Particular solutions in a notched heptagon

The vertices are A(0, 0), B(3, 1), C(5, 2), D(4, 4), E(3, 4), F(1, 3) and G(0, 3), anticlockwise. Enclose the lowest eigenvalues of the continuum −∇² with hard walls.

Bounds are rounded outwards (lower ones down, upper ones up), and the relative error ε is rounded up.

In polar coordinates about a corner, with θ = 0 on the next side and continuous across the polygon, write [ν] = J_ν(1.36r) sin νθ. If ν is a multiple of 180°/angle, this vanishes on both adjacent sides. The sum u of the terms below solves −∇²u = 1.36²u exactly, and is fitted to be small on the walls. Every fit starts from an accurate finite-element estimate of the level.

corner | angle | terms | r, θ at (2, 2) | value there
A | 71.57° | −0.31[2.515] | 2.828, 26.6° | −0.129
B | 171.87° | 1.57[1.047] − 1.27[2.095] + 2.6[3.142] | 1.414, 108.4° | 1.031
C | 90° | 0.3[2] − 0.67[4] | 3.000, 63.4° | 0.271
D | 116.57° | 2.66[1.544] − 0.33[3.088] | 2.828, 45.0° | 0.558
E | 153.43° | 1.07[1.173] − 1.61[2.346] − 0.66[3.519] | 2.236, 36.9° | −0.537
F | 206.57° | 0.82[0.871] − 0.41[1.743] − 3.5[2.614] + 0.61[3.486] | 1.414, 135.0° | 0.680
G | 90° | −1.67[2] + 1.72[4] | 2.236, 63.4° | −0.877

side | u at its midpoint, corner by corner | proved bound on its size along the side
AB | 0.0616 − 0.8535 − 0.6173 + 1.5738 − 0.1551 = 0.0095 | 0.016
BC | 0.0003 + 0.8118 + 0.6030 − 0.9798 − 0.4229 = 0.0124 | 0.013
CD | 0.058 + 0.549 + 0.854 − 1.452 = 0.009 | 0.023
DE | 0.0897 − 0.3363 − 0.0339 − 0.3736 + 0.6557 = 0.0016 | 0.0067
EF | −0.0288 − 0.8597 − 0.0711 + 0.4410 + 0.5286 = 0.0100 | 0.014
FG | −0.0535 + 0.1118 + 0.0014 − 0.2475 + 0.1870 = −0.0008 | 0.014
GA | 1.413 + 0.071 − 0.635 − 0.351 − 0.477 = 0.021 | 0.024

On the disc of radius 1.25 about (2, 2), the angular mean of u is 0.997 J₀(1.36r), whose square integrates to 0.997²π×1.25²(J₀² + J₁²), with J₀ = 0.398 and J₁ = 0.578 at the rim. So ‖u‖ ≥ 1.55. Then ε = (wall maximum)√area/‖u‖ ≤ 0.024√12.5/1.55 ≤ 0.055, and Moler–Payne puts a level between 1.36²/(1 ± ε), in [1.75, 1.96]. It is λ₁, since finite elements prove λ₂ ≥ 3.17. Longer sums, with the wavenumber refitted, give:

terms | relative error ε | lower | upper | time
24 | 0.0040 | 1.858 | 1.874 | 0.4 s
32 | 0.00044 | 1.8647 | 1.8665 | 0.5 s
40 | 7.6×10⁻⁵ | 1.86544 | 1.86573 | 0.5 s
48 | 1.6×10⁻⁵ | 1.865554 | 1.865615 | 0.7 s

With one corner left out and all 40 terms placed at the others, ε is 0.069 without F (ν = 0.871), 0.018 without B (ν = 1.047), 0.017 without E (ν = 1.173), 0.0053 without D (ν = 1.544), 0.00046 without A (ν = 2.515), 7.9×10⁻⁵ without C (ν = 2) and 7.6×10⁻⁵ without G (ν = 2).

Higher levels are enclosed in the same way, and numbered by finite-element bounds on their neighbours.

level | the one before ≤ | the next ≥ | ε, 48 terms | enclosure
2 | 1.87 | 5.30 | 2.0×10⁻⁵ | 3.20203 to 3.20217
3 | 3.21 | 6.05 | 1.9×10⁻⁵ | 5.37230 to 5.37251
4 | 5.38 | 7.38 | 7.7×10⁻⁵ | 6.12813 to 6.12908